# A lower bound from separate bonds, with squares for the couplings between them: one Si=C bond of the molecule C=[SiH]CN

The molecule C₂H₇NSi (SMILES C=[SiH]CN, with its heavy atoms numbered from the left). Bond lengths in Å: C1–Si 1.75. We keep 4 electrons in 4 atom-centred combinations of RHF/6-31G* orbitals, and freeze the other 36. They are 1 = sp(C1→Si), 2 = sp(Si→C1), 3 = p(C1), 4 = p(Si). Only the Coulomb integrals (pp|qq) and the larger exchange integrals (pq|pq) are kept, and the mean field of the others is included in h.

H = Σ h_pq E_pq + ½ Σ (pq|rs) (E_pq E_rs − δ_qr E_ps), where E_pq = a†_p↑ a_q↑ + a†_p↓ a_q↓. It is defined by these rounded integrals, in millihartree, with h_pq = h_qp and (pq|rs) = (qp|rs) = (rs|pq). Any others are zero.
h11 = −1897, h22 = −1343, h33 = −1576, h44 = −1128, h12 = −368, h34 = −101
(11|11) = 791, (11|22) = 420, (11|33) = 574, (11|44) = 300, (22|22) = 478, (22|33) = 330, (22|44) = 375, (33|33) = 572, (33|44) = 260, (44|44) = 375
(13|13) = 64, (24|24) = 54

Proved bounds are rounded outwards, the gaps between them come from the printed numbers, and a number after “at most” is rounded up. Means, estimates and other approximate numbers below are rounded one at a time, so a list of them can miss its exact total in the last digit, and one that shows as zero may just be small. The bounds and gains that are used to compare choices come from unrounded coefficients, so a proof with rounded ones can differ from them. Choices that are combined are tuned again together, so their gains do not simply add.

The aim is to bound the lowest energy E of 4 electrons from below, while solving nothing larger than two orbitals. Write E12 for E_pq with p = 1 and q = 2, n1 = E11, T12 = E12 + E21, d1 = n1 (n1 − 1)/2 for double occupation, and |X|² = X†X.

An exchange integral K = (pq|pq) contributes −½ K n_p n_q − 2K S_p·S_q + K P_pq to H, where S_p is the spin in orbital p and P_pq = (E_pq² + E_qp²)/2 moves a pair. Between fragments, count its first term as part of the Coulomb repulsion.

## Choosing the fragments

Keep together pairs of orbitals that form bonds in the Hartree–Fock state, and give each fragment the number of electrons that it has there, rounded:
A: orbitals 1 and 2, joined by h12 = −368, with two electrons
B: orbitals 3 and 4, joined by h34 = −101, with two electrons
Solving each bond in the mean field of the rest gives occupations near m = (1.2, 0.8, 1.1, 0.9). The potential that these put on each orbital from the other fragments is (866.2, 676.2, 914.4, 638.4). Measure each fragment's excess of electrons Q, and each bond's dipole D, from them:
QA = n1 + n2 − 2, QB = n3 + n4 − 2
DA = (n1 − n2)/2 − 0.2, DB = (n3 − n4)/2 − 0.1

Then, with the mean field's double counting as the constant,
H = −1580.4 + HA + HB + W − 128 S1·S3 + 64 P13 − 108 S2·S4 + 54 P24
HA = −1030.8 n1 − 666.8 n2 + 791 d1 + 478 d2 + 420 n1 n2 − 368 T12
HB = −661.6 n3 − 489.6 n4 + 572 d3 + 375 d4 + 260 n3 n4 − 101 T34
W = 380 QA QB + 112 QA DB + 82 QB DA + 260 DA DB

## A trial state

Each bond's lowest singlet comes from a 3 × 3 matrix. With the electrons created in the order of their orbitals, up before down, the fragments' states are close to
φA = 50|20⟩ + 45|↑↓⟩ − 45|↓↑⟩ + 31|02⟩, with ⟨HA⟩ ≈ −1935.6 and ⟨DA²⟩ ≈ 0.42
φB = 38|20⟩ + 50|↑↓⟩ − 50|↓↑⟩ + 24|02⟩, with ⟨HB⟩ ≈ −1017.3 and ⟨DB²⟩ ≈ 0.27
From the unrounded means, their product Φ has an energy of about −4533.2. Mixing in a little of what the couplings do to it, in amounts that are tuned numerically with the whole of H, gives
ψ = (1 − 0.19 DA DB) Φ
and summing exactly over its determinants shows that E ≤ −4539.6.

## A first bound

Each P_pq − 2 S_p·S_q is at least −1, as its two parts act on different occupations, so the exchange contributes at least −118. W has only cross terms, and since 2xy ≥ −x² − y², it becomes a sum of squares once enough of each Q² and D² is added. What is added is subtracted from that fragment's Hamiltonian. The amounts are tuned numerically. A Q² costs nothing so long as the fragment still prefers its own number of electrons, but a D² costs its mean value, so the tuning keeps those small.

Completing squares exactly, with the last Q eliminated, confirms that
W + 430 QA² + 217 QB² + 140 DA² + 157 DB² ≥ 0.
Subtract from each fragment's Hamiltonian all the terms that were added for it to complete squares, and also μQ, with μ = −94, which changes nothing as the Q add up to zero. Its lowest levels with each number of electrons, rounded down, are then these.

| fragment | 0 | 1 | 2 | 3 | 4 |
| --- | --- | --- | --- | --- | --- |
| A | −1913.6 | −1812.4 | −1996.9 | −1816.6 | −1983.8 |
| B | −1057.6 | −1050.5 | −1071.8 | −1002.0 | −997.0 |

Adding the lowest of each gives E ≥ −1580.4 − 118 − 1996.9 − 1071.8 = −4767.1.

The lower bound is at most 227.5 below the upper bound. Evaluating each nonnegative part in ψ shows where that slack lies.

| part | slack |
| --- | --- |
| the bound on the exchange | 118.0 |
| the quadratic form | 91.1 |
| fragment A, above its lowest level | 5.8 |
| fragment B, above its lowest level | 12.6 |

## What to improve

The couplings lower the energy from Φ to ψ by only about 6.4, as they act at second order, while this bound pays for them at first order. The cure is to use squares whose large part gives zero on Φ.

With the best coefficients, better squares would gain this much (computed, not proved).

| better squares for | gain |
| --- | --- |
| the exchange | 80.7 |
| the dipoles | 99.0 |

Treat the exchange and the dipoles. Together they could gain about 192.0.

Besides rounding, two things can make a proof fall short: its tuning leaves safety margins, and it doesn't split a coupling between two fragments if either unrounded part would be under a fifth of it.

## Squares for the exchange

The spin S_p of one orbital in a bond turns the bond's singlet into its triplet. So does the anti-Hermitian spin current S_pq − S_qp, where S_pq = ½ a_p† σ a_q with σ the Pauli matrices. A combination Y of the two annihilates the singlet if, apart from its sign, the current's coefficient is the covalent amplitude divided by the sum of the ionic ones. Rounding that gives
Y1 = S1 − 0.56(S12 − S21)
Y2 = S2 + 0.56(S12 − S21)

For a spin S_r in another fragment, summing over components, |α Y_p + ½ τ S_r|²/α = τ S_p·S_r + α |Y_p|² + (τ²/4α) S_r², and α can grow until an excited level of p's fragment comes down to its ground state. With tuned values, and rounding up,
−128 S1·S3 + 274|Y1|² + 15 S3² ≥ 0
−108 S2·S4 + 215|Y2|² + 13.6 S4² ≥ 0

Removing a pair from orbital p, with b_p = a_p↓ a_p↑, either starts from Q > 0 in its fragment or ends at Q < −1. With brackets for the projectors on these, and e_p = 1 − n_p + d_p for an empty orbital, the squares |α b_p [Q > 0] + τ b_q|²/α + |α′ b_p† [Q < −1] + τ b_q†|²/α′ give, after rounding up,
49 P13 + 265 d1 [QA > 0] + 9.1 d3 + 127 e1 [QA < −1] + 19 e3 ≥ 0
15 P13 + 144 d3 [QB > 0] + 1.6 d1 + 67 e3 [QB < −1] + 3.4 e1 ≥ 0
54 P24 + 121 d2 [QA > 0] + 24.1 d4 + 410 e2 [QA < −1] + 7.2 e4 ≥ 0

## Squares for the dispersion

Give half of each product of two dipoles to each of its bonds. The terms of W with a dipole are then Σ D V, where the fields are
VA = 82 QB + 130 DB
VB = 112 QA + 130 DA
D doesn't vanish on a bond's state φ, but the anti-Hermitian current E_pq − E_qp excites φ in nearly the same way. So R = D + y (E_pq − E_qp) nearly annihilates it, when y minimizes the length of Rφ:
RA = DA − 0.43(E12 − E21), with ⟨|RA|²⟩ ≈ 0.001 in φA
RB = DB − 0.3(E34 − E43), with ⟨|RB|²⟩ ≈ 0.005 in φB
The current drops out of the cross term of the square w |R + V/2w|² = w |R|² + D V + V²/4w, because it commutes with V. That replaces D V by −V²/4w, a polarization energy, and subtracts w |R|² from the bond's Hamiltonian. So w can grow until that brings one of the bond's other levels down to φ. Tuning all the coefficients together gives w = 328 for A and w = 213 for B. What is left of W is its terms with two Q, which we call W′.

## The improved bound

Completing squares exactly, with the last Q eliminated, confirms that
W′ − VA²/1312 − VB²/852 + 295 QA² + 184 QB² + 26 DA² + 16 DB² ≥ 0.
Subtract from each fragment's Hamiltonian all the terms that were added for it to complete squares, and also μQ, with μ = −102, which changes nothing as the Q add up to zero. Its lowest levels with each number of electrons, rounded down, are then these.

| fragment | 0 | 1 | 2 | 3 | 4 |
| --- | --- | --- | --- | --- | --- |
| A | −1938.6 | −1842.6 | −1948.6 | −1942.7 | −1824.0 |
| B | −1035.5 | −1032.8 | −1046.2 | −1040.2 | −1026.9 |

Adding the lowest of each gives E ≥ −1580.4 − 1948.6 − 1046.2 = −4575.2.

The lower bound is at most 35.6 below the upper bound. Evaluating each nonnegative part in ψ shows where that slack lies.

| part | slack |
| --- | --- |
| the squares for S1·S3 | 8.0 |
| the squares for P13 | 4.4 |
| the squares for S2·S4 | 7.3 |
| the squares for P24 | 3.5 |
| the square with RA | 0.5 |
| the square with RB | 4.8 |
| the quadratic form | 3.5 |
| fragment A, above its lowest level | 1.9 |
| fragment B, above its lowest level | 1.6 |
| rounding of the total and of the rows above | 0.1 |

## Result

So −4575.2 ≤ E ≤ −4539.6 is proved for this Hamiltonian. The window is 35.6 millihartree wide. Diagonalizing in floating point gives E ≈ −4545.5, which isn't part of the proof.

# The same method for two As–H σ bonds of arsine with its As–H2, As–H3 and As–H4 bonds stretched to 1.70 Å

Arsine (AsH₃, SMILES [AsH3]), with its As–H2, As–H3 and As–H4 bonds stretched from 1.50 to 1.70 Å. We keep 4 electrons in 4 atom-centred combinations of RHF/def2-SVP orbitals, and freeze the other 32. They are 1 = sp(As→H3), 2 = s(H3), 3 = sp(As→H4), 4 = s(H4). Only the Coulomb integrals (pp|qq) and the larger exchange integrals (pq|pq) are kept, and the mean field of the others is included in h.

H = Σ h_pq E_pq + ½ Σ (pq|rs) (E_pq E_rs − δ_qr E_ps), where E_pq = a†_p↑ a_q↑ + a†_p↓ a_q↓. It is defined by these rounded integrals, in units of 5 millihartree, with h_pq = h_qp and (pq|rs) = (qp|rs) = (rs|pq). Any others are zero.
h11 = −267, h22 = −270, h33 = −267, h44 = −270, h12 = −42, h13 = −5, h14 = −9, h23 = −9, h34 = −42
(11|11) = 91, (11|22) = 70, (11|33) = 77, (11|44) = 54, (22|22) = 149, (22|33) = 54, (22|44) = 43, (33|33) = 91, (33|44) = 70, (44|44) = 149
(13|13) = 8

The aim is to bound the lowest energy E of 4 electrons from below, while solving nothing larger than two orbitals.

## Choosing the fragments

Keep together pairs of orbitals that form bonds in the Hartree–Fock state, and give each fragment the number of electrons that it has there, rounded:
A: orbitals 1 and 2, joined by h12 = −42, with two electrons
B: orbitals 3 and 4, joined by h34 = −42, with two electrons
Solving each bond in the mean field of the rest gives occupations near m = (1, 1, 1, 1). The potential that these put on each orbital from the other fragments is (127, 97, 127, 97). Measure each fragment's excess of electrons Q, and each bond's dipole D, from them:
QA = n1 + n2 − 2, QB = n3 + n4 − 2
DA = (n1 − n2)/2, DB = (n3 − n4)/2

Then, with the mean field's double counting as the constant,
H = −224 + HA + HB + W − 5 T13 − 9 T14 − 9 T23 − 16 S1·S3 + 8 P13
HA = −140 n1 − 173 n2 + 91 d1 + 149 d2 + 70 n1 n2 − 42 T12
HB = −140 n3 − 173 n4 + 91 d3 + 149 d4 + 70 n3 n4 − 42 T34
W = 56 QA QB + 15 QA DB + 15 QB DA + 8 DA DB

## A trial state

Each bond's lowest singlet comes from a 3 × 3 matrix. With the electrons created in the order of their orbitals, up before down, the fragments' states are close to
φA = 36|20⟩ + 50|↑↓⟩ − 50|↓↑⟩ + 39|02⟩, with ⟨HA⟩ ≈ −305.69 and ⟨DA²⟩ ≈ 0.36
φB = 36|20⟩ + 50|↑↓⟩ − 50|↓↑⟩ + 39|02⟩, with ⟨HB⟩ ≈ −305.69 and ⟨DB²⟩ ≈ 0.36
From the unrounded means, their product Φ has an energy of about −835.37. Mixing in a little of what the couplings do to it, in amounts that are tuned numerically with the whole of H, gives
ψ = (1 − 0.03 DA DB + 0.03 E13 + 0.04 E14 + 0.02 E23 + 0.03 E31 + 0.04 E32 + 0.02 E41) Φ
and summing exactly over its determinants shows that E ≤ −835.76.

## A first bound

Each T lies between −2 and 2, so the hops between fragments contribute at least −46. Each P_pq − 2 S_p·S_q is at least −1, as its two parts act on different occupations, so the exchange contributes at least −8.

Completing squares exactly, with the last Q eliminated, confirms that
W + 62.9 QA² + 62.9 QB² + 5.7 DA² + 5.7 DB² ≥ 0.
Subtract from each fragment's Hamiltonian all the terms that were added for it to complete squares, and also μQ, with μ = −27, which changes nothing as the Q add up to zero. Its lowest levels with each number of electrons, rounded down, are then these.

| fragment | 0 | 1 | 2 | 3 | 4 |
| --- | --- | --- | --- | --- | --- |
| A | −305.60 | −292.95 | −307.78 | −290.65 | −303.60 |
| B | −305.60 | −292.95 | −307.78 | −290.65 | −303.60 |

Adding the lowest of each gives E ≥ −224 − 46 − 8 − 307.78 − 307.78 = −893.56.

The lower bound is at most 57.80 below the upper bound.

| part | slack |
| --- | --- |
| the bound on the hops | 45.35 |
| the bound on the exchange | 8.01 |
| the quadratic form | 4.23 |
| fragment A, above its lowest level | 0.10 |
| fragment B, above its lowest level | 0.10 |
| rounding of the total and of the rows above | 0.01 |

## What to improve

The couplings lower the energy from Φ to ψ by only about 0.39, as they act at second order, while this bound pays for them at first order.

For the hops, it may help to use each bond's bonding and antibonding orbitals, which are nearly full and nearly empty unless the bond is stretched. Name them after the bond, with a star for antibonding. Before normalizing, simple ones are
A = (1, 1) and A* = (1, −1) on orbitals 1 and 2, with ⟨nA*⟩ ≈ 0.04 in φA
B = (1, 1) and B* = (1, −1) on orbitals 3 and 4, with ⟨nB*⟩ ≈ 0.04 in φB
Between the normalized orbitals, the hops are
−11.5 T(A, B) − 2.5 T(A, B*) − 2.5 T(A*, B) + 6.5 T(A*, B*)

With the best coefficients, better squares would gain this much (computed, not proved).

| better squares for | gain |
| --- | --- |
| the hops as they stand | 24.64 |
| the hops in terms of bonding and antibonding orbitals | 42.84 |
| the exchange | 6.82 |
| the dipoles | 3.90 |

Combined with the exchange and the dipoles, the two ways of treating the hops would gain about 38.33 and 53.54 in all, when tuned together. Treat the hops in terms of bonding and antibonding orbitals, the exchange and the dipoles.

## Squares for the hops that Pauli's principle blocks

A hop τ T between two nearly full orbitals p and q can hardly act. Summing over spin, |α a_p† − τ a_q†|²/α = τ T_pq + α (2 − n_p) + (τ²/α)(2 − n_q), in which both new terms nearly vanish on Φ. Between two nearly empty orbitals, use |α a_p + τ a_q|²/α in the same way. With α tuned, and rounding up,
−11.5 T(A, B) + 11.5(2 − nA) + 11.5(2 − nB) ≥ 0
6.5 T(A*, B*) + 6.5 nA* + 6.5 nB* ≥ 0

## Squares for the charge transfer

Let [Q > 0] and [Q < 0] project on too many and too few electrons in the fragment of orbital p. Removing an electron from p either starts from Q > 0 or ends at Q < 0, so, summing over spin,
|α a_p [Q > 0] + τ a_q|²/α + |α′ a_p† [Q < 0] − τ a_q†|²/α′ = τ T_pq + α n_p [Q > 0] + (τ²/α) n_q + α′ (2 − n_p) [Q < 0] + (τ²/α′)(2 − n_q).
The terms with α and α′ act only on ionized fragments, whose levels have room to come down. A hop's coefficient can be split into a part τ for each of its ends, to use the room in both fragments. With tuned values, and rounding up,
−1.5 T(A, B*) + 3.9 nA [QA > 0] + 0.58 nB* + 20(2 − nA) [QA < 0] + 0.12(2 − nB*) ≥ 0
−T(A, B*) + 13 nB* [QB > 0] + 0.08 nA + 2.8(2 − nB*) [QB < 0] + 0.36(2 − nA) ≥ 0
−T(A*, B) + 13 nA* [QA > 0] + 0.08 nB + 2.8(2 − nA*) [QA < 0] + 0.36(2 − nB) ≥ 0
−1.5 T(A*, B) + 3.9 nB [QB > 0] + 0.58 nA* + 20(2 − nB) [QB < 0] + 0.12(2 − nA*) ≥ 0

## Squares for the exchange

The spin S_p of one orbital in a bond turns the bond's singlet into its triplet. So does the anti-Hermitian spin current S_pq − S_qp, where S_pq = ½ a_p† σ a_q with σ the Pauli matrices. A combination Y of the two annihilates the singlet if, apart from its sign, the current's coefficient is the covalent amplitude divided by the sum of the ionic ones. Rounding that gives
Y1 = S1 − 0.67(S12 − S21)
Y3 = S3 − 0.67(S34 − S43)

With tuned values, and rounding up,
−8 S1·S3 + 23|Y1|² + 0.7 S3² ≥ 0
−8 S1·S3 + 23|Y3|² + 0.7 S1² ≥ 0

Removing a pair from orbital p, with b_p = a_p↓ a_p↑, either starts from Q > 0 in its fragment or ends at Q < −1. With brackets for the projectors on these, and e_p = 1 − n_p + d_p for an empty orbital, the squares |α b_p [Q > 0] + τ b_q|²/α + |α′ b_p† [Q < −1] + τ b_q†|²/α′ give
4 P13 + 16 d1 [QA > 0] + d3 + 44 e1 [QA < −1] + 0.37 e3 ≥ 0
4 P13 + 16 d3 [QB > 0] + d1 + 44 e3 [QB < −1] + 0.37 e1 ≥ 0

## Squares for the dispersion

The terms of W with a dipole are then Σ D V, where the fields are
VA = 15 QB + 4 DB
VB = 15 QA + 4 DA
D doesn't vanish on a bond's state φ, but the anti-Hermitian current E_pq − E_qp excites φ in nearly the same way. So R = D + y (E_pq − E_qp) nearly annihilates it, when y minimizes the length of Rφ:
RA = DA − 0.37(E12 − E21), with ⟨|RA|²⟩ ≈ 0.001 in φA
RB = DB − 0.37(E34 − E43), with ⟨|RB|²⟩ ≈ 0.001 in φB
Tuning all the coefficients together gives w = 18.7 for A and w = 18.7 for B.

## The improved bound

Completing squares exactly, with the last Q eliminated, confirms that
W′ − VA²/74.8 − VB²/74.8 + 34 QA² + 34 QB² + 0.5 DA² + 0.5 DB² ≥ 0.
Subtract from each fragment's Hamiltonian all the terms that were added for it to complete squares, and also μQ, with μ = −27, which changes nothing as the Q add up to zero. Its lowest levels with each number of electrons, rounded down, are then these.

| fragment | 0 | 1 | 2 | 3 | 4 |
| --- | --- | --- | --- | --- | --- |
| A | −303.93 | −307.00 | −308.04 | −306.53 | −253.12 |
| B | −303.93 | −307.00 | −308.04 | −306.53 | −253.12 |

Adding the lowest of each gives E ≥ −224 − 308.04 − 308.04 = −840.08.

The lower bound is at most 4.32 below the upper bound.

| part | slack |
| --- | --- |
| the squares for T(A, B) | 0.85 |
| the squares for T(A, B*) | 0.25 |
| the squares for T(A*, B) | 0.25 |
| the squares for T(A*, B*) | 0.51 |
| the squares for S1·S3 | 0.70 |
| the squares for P13 | 0.52 |
| the square with RA | 0.08 |
| the square with RB | 0.08 |
| the quadratic form | 0.22 |
| fragment A, above its lowest level | 0.44 |
| fragment B, above its lowest level | 0.44 |
| rounding of the total and of the rows above | −0.02 |

## Result

So −840.08 ≤ E ≤ −835.76 is proved for this Hamiltonian. The window is 4.32 wide (about 22 millihartree). Diagonalizing in floating point gives E ≈ −835.97, which isn't part of the proof.

# The same method for 8 electrons in 6 orbitals of carbamic acid with its H5–N–C–O3 dihedral at 60°

Carbamic acid (CH₃NO₂, SMILES NC(=O)O, with its heavy atoms numbered from the left), turned about its N–C bond so that the dihedral H5–N–C–O3 is 60° (from 180°). Bond lengths in Å: N–C 1.35; C–O3 1.20. We keep 8 electrons in 6 atom-centred combinations of RHF/cc-pVDZ orbitals, and freeze the other 24. They are 1 = sp(N→C), 2 = sp(C→N), 3 = p(O4), 4 = p(C), 5 = p(O3), 6 = p(N). Only the Coulomb integrals (pp|qq) and the larger exchange integrals (pq|pq) are kept, and the mean field of the others is included in h. Off-diagonal elements of h that are smaller than 20 millihartree are dropped.

H = Σ h_pq E_pq + ½ Σ (pq|rs) (E_pq E_rs − δ_qr E_ps), where E_pq = a†_p↑ a_q↑ + a†_p↓ a_q↓. It is defined by these rounded integrals, in units of 10 millihartree, with h_pq = h_qp and (pq|rs) = (qp|rs) = (rs|pq). Any others are zero.
h11 = −368, h22 = −343, h33 = −285, h44 = −313, h55 = −266, h66 = −317, h12 = −59, h34 = −14, h35 = 2, h45 = −18, h46 = 7, h56 = −2
(11|11) = 95, (11|22) = 57, (11|33) = 26, (11|44) = 42, (11|55) = 27, (11|66) = 68, (22|22) = 85, (22|33) = 34, (22|44) = 64, (22|55) = 36, (22|66) = 43, (33|33) = 78, (33|44) = 35, (33|55) = 23, (33|66) = 23, (44|44) = 66, (44|55) = 38, (44|66) = 34, (55|55) = 80, (55|66) = 23, (66|66) = 65
(16|16) = 7, (24|24) = 7

The aim is to bound the lowest energy E of 8 electrons from below, while solving nothing larger than two orbitals.

## Choosing the fragments

Keep together pairs of orbitals that form bonds in the Hartree–Fock state, and give each fragment the number of electrons that it has there, rounded:
A: orbitals 1 and 2, joined by h12 = −59, with two electrons
B: orbital 3, with two electrons
C: orbitals 4 and 5, joined by h45 = −18, with two electrons
F: orbital 6, with two electrons
Solving each bond in the mean field of the rest gives occupations near m = (1.1, 0.9, 2, 0.7, 1.3, 2). The potential that these put on each orbital from the other fragments is (245.5, 243.15, 159.6, 238.65, 154.1, 209.35). Measure each fragment's excess of electrons Q, and each bond's dipole D, from them:
QA = n1 + n2 − 2, QB = n3 − 2, QC = n4 + n5 − 2, QF = n6 − 2
DA = (n1 − n2)/2 − 0.1, DC = (n4 − n5)/2 + 0.3

Then, with the mean field's double counting as the constant,
H = −797.085 + HA + HB + HC + HF + W − 14 T34 + 2 T35 + 7 T46 − 2 T56 − 14 S1·S6 + 7 P16 − 14 S2·S4 + 7 P24
HA = −122.5 n1 − 99.85 n2 + 95 d1 + 85 d2 + 57 n1 n2 − 59 T12
HB = −125.4 n3 + 78 d3
HC = −74.35 n4 − 111.9 n5 + 66 d4 + 80 d5 + 38 n4 n5 − 18 T45
HF = −107.65 n6 + 65 d6
W = 30 QA QB + 41.375 QA QC + 53.75 QA QF + 19.75 QA DC + 29 QB QC + 23 QB QF − 8 QB DA + 12 QB DC + 28.5 QC QF − 13.75 QC DA + 21.5 QF DA + 11 QF DC − 9.5 DA DC

## A trial state

Each bond's lowest singlet comes from a 3 × 3 matrix. With the electrons created in the order of their orbitals, up before down, the fragments' states are close to
φA = 49|20⟩ + 50|↑↓⟩ − 50|↓↑⟩ + 38|02⟩, with ⟨HA⟩ ≈ −268.98 and ⟨DA²⟩ ≈ 0.42
φB = |2⟩, with ⟨HB⟩ ≈ −172.80
φC = 17|20⟩ + 44|↑↓⟩ − 44|↓↑⟩ + 50|02⟩, with ⟨HC⟩ ≈ −175.60 and ⟨DC²⟩ ≈ 0.31
φF = |2⟩, with ⟨HF⟩ ≈ −150.30
From the unrounded means, their product Φ has an energy of about −1564.76. Mixing in a little of what the couplings do to it, in amounts that are tuned numerically with the whole of H, gives
ψ = (1 + 0.04 DA DC + 0.24 E43 − 0.14 E46 − 0.09 E53 + 0.07 E56) Φ
and summing exactly over its determinants shows that E ≤ −1573.18.

## A first bound

Each T lies between −2 and 2, so the hops between fragments contribute at least −50. Each P_pq − 2 S_p·S_q is at least −1, as its two parts act on different occupations, so the exchange contributes at least −14.

Completing squares exactly, with the last Q eliminated, confirms that
W + 63.7 QA² + 37.3 QB² + 30.4 QC² + 32.4 QF² + 15.5 DA² + 10 DC² ≥ 0.
Subtract from each fragment's Hamiltonian all the terms that were added for it to complete squares, and also μQ, with μ = −10, which changes nothing as the Q add up to zero. Its lowest levels with each number of electrons, rounded down, are then these.

| fragment | 0 | 1 | 2 | 3 | 4 |
| --- | --- | --- | --- | --- | --- |
| A | −274.96 | −248.71 | −275.85 | −246.45 | −271.66 |
| B | −169.20 | −172.70 | −172.80 | none | none |
| C | −142.50 | −160.86 | −178.84 | −174.20 | −177.00 |
| F | −149.60 | −150.05 | −150.30 | none | none |

Adding the lowest of each gives E ≥ −797.085 − 50 − 14 − 275.85 − 172.8 − 178.84 − 150.3 = −1638.875.

The lower bound is at most 65.70 below the upper bound.

| part | slack |
| --- | --- |
| the bound on the hops | 35.92 |
| the bound on the exchange | 14.00 |
| the quadratic form | 14.57 |
| fragment A, above its lowest level | 0.34 |
| fragment B, above its lowest level | 0.01 |
| fragment C, above its lowest level | 0.84 |
| fragment F, above its lowest level | 0.01 |
| rounding of the total and of the rows above | 0.01 |

## What to improve

The couplings lower the energy from Φ to ψ by only about 8.42, as they act at second order, while this bound pays for them at first order.

For the hops, it may help to use each bond's bonding and antibonding orbitals, which are nearly full and nearly empty unless the bond is stretched. Before normalizing, simple ones are
A = (1, 1) and A* = (1, −1) on orbitals 1 and 2, with ⟨nA*⟩ ≈ 0.02 in φA
C = (3, 4) and C* = (4, −3) on orbitals 4 and 5, with ⟨nC*⟩ ≈ 0.06 in φC
Between the normalized orbitals, the hops are
−6.8 T(3, C) − 12.4 T(3, C*) + 2.6 T(C, 6) + 6.8 T(C*, 6)

With the best coefficients, better squares would gain this much (computed, not proved).

| better squares for | gain |
| --- | --- |
| the hops as they stand | 35.64 |
| the hops in terms of bonding and antibonding orbitals | 35.09 |
| the exchange | 12.22 |
| the dipoles | 9.39 |

Combined with the exchange and the dipoles, the two ways of treating the hops would gain about 61.04 and 60.25 in all, when tuned together. Treat the hops as they stand, the exchange and the dipoles.

## Squares for the charge transfer

With tuned values, and rounding up,
−14 T34 + 39(2 − n3) [QB < 0] + 5.03(2 − n4) ≥ 0
2 T35 + 3.2(2 − n3) [QB < 0] + 1.25(2 − n5) ≥ 0
7 T46 + 26.1(2 − n6) [QF < 0] + 1.88(2 − n4) ≥ 0
−2 T56 + 4.3(2 − n6) [QF < 0] + 0.94(2 − n5) ≥ 0

## Squares for the exchange

The spin S_p of one orbital in a bond turns the bond's singlet into its triplet. So does the anti-Hermitian spin current S_pq − S_qp, where S_pq = ½ a_p† σ a_q with σ the Pauli matrices. A combination Y of the two annihilates the singlet if, apart from its sign, the current's coefficient is the covalent amplitude divided by the sum of the ionic ones. Rounding that gives
Y1 = S1 − 0.57(S12 − S21)
Y2 = S2 + 0.57(S12 − S21)

The spin of a filled or empty orbital gives zero on Φ as it is, so there Y_p = S_p. With tuned values, and rounding up,
−14 S1·S6 + 17.6|Y1|² + 2.79 S6² ≥ 0
−14 S2·S4 + 45|Y2|² + 1.09 S4² ≥ 0

Removing a pair from orbital p, with b_p = a_p↓ a_p↑, either starts from Q > 0 in its fragment or ends at Q < −1. With brackets for the projectors on these, and e_p = 1 − n_p + d_p for an empty orbital, the squares |α b_p [Q > 0] + τ b_q|²/α + |α′ b_p† [Q < −1] + τ b_q†|²/α′ give
7 P16 + 30 e6 [QF < −1] + 1.64 e1 ≥ 0
7 P24 + 20.1 d2 [QA > 0] + 2.44 d4 + 93 e2 [QA < −1] + 0.53 e4 ≥ 0

## Squares for the dispersion

The terms of W with a dipole are then Σ D V, where the fields are
VA = −8 QB − 13.75 QC + 21.5 QF − 4.75 DC
VC = 19.75 QA + 12 QB + 11 QF − 4.75 DA
D doesn't vanish on a bond's state φ, but the anti-Hermitian current E_pq − E_qp excites φ in nearly the same way. So R = D + y (E_pq − E_qp) nearly annihilates it, when y minimizes the length of Rφ:
RA = DA − 0.43(E12 − E21), with ⟨|RA|²⟩ ≈ 0.000 in φA
RC = DC − 0.33(E45 − E54), with ⟨|RC|²⟩ ≈ 0.014 in φC
Tuning all the coefficients together gives w = 62 for A and w = 22.6 for C.

## The improved bound

Completing squares exactly, with the last Q eliminated, confirms that
W′ − VA²/248 − VC²/90.4 + 47.9 QA² + 14.3 QB² + 19 QC² + 19.2 QF² + 0.8 DA² + 0.5 DC² ≥ 0.
Subtract from each fragment's Hamiltonian all the terms that were added for it to complete squares, and also μQ, with μ = 9.5, which changes nothing as the Q add up to zero. Its lowest levels with each number of electrons, rounded down, are then these.

| fragment | 0 | 1 | 2 | 3 | 4 |
| --- | --- | --- | --- | --- | --- |
| A | −267.87 | −225.15 | −269.70 | −269.09 | −268.03 |
| B | −122.60 | −172.40 | −172.80 | none | none |
| C | −77.81 | −144.84 | −188.07 | −187.70 | −174.02 |
| F | −148.60 | −149.85 | −150.30 | none | none |

Adding the lowest of each gives E ≥ −797.085 − 269.7 − 172.8 − 188.07 − 150.3 = −1577.955.

The lower bound is at most 4.78 below the upper bound.

| part | slack |
| --- | --- |
| the squares for T34 | 0.64 |
| the squares for T35 | 0.18 |
| the squares for T46 | 0.38 |
| the squares for T56 | 0.17 |
| the squares for S1·S6 | 0.08 |
| the squares for P16 | 0.27 |
| the squares for S2·S4 | 0.48 |
| the squares for P24 | 0.39 |
| the square with RA | 0.23 |
| the square with RC | 0.45 |
| the quadratic form | 0.74 |
| fragment A, above its lowest level | 0.10 |
| fragment B, above its lowest level | 0.04 |
| fragment C, above its lowest level | 0.59 |
| fragment F, above its lowest level | 0.02 |
| rounding of the total and of the rows above | 0.02 |

## Result

So, rounding outwards, −1577.96 ≤ E ≤ −1573.18 is proved for this Hamiltonian. The window is 4.78 wide (about 48 millihartree). Diagonalizing in floating point gives E ≈ −1574.16, which isn't part of the proof.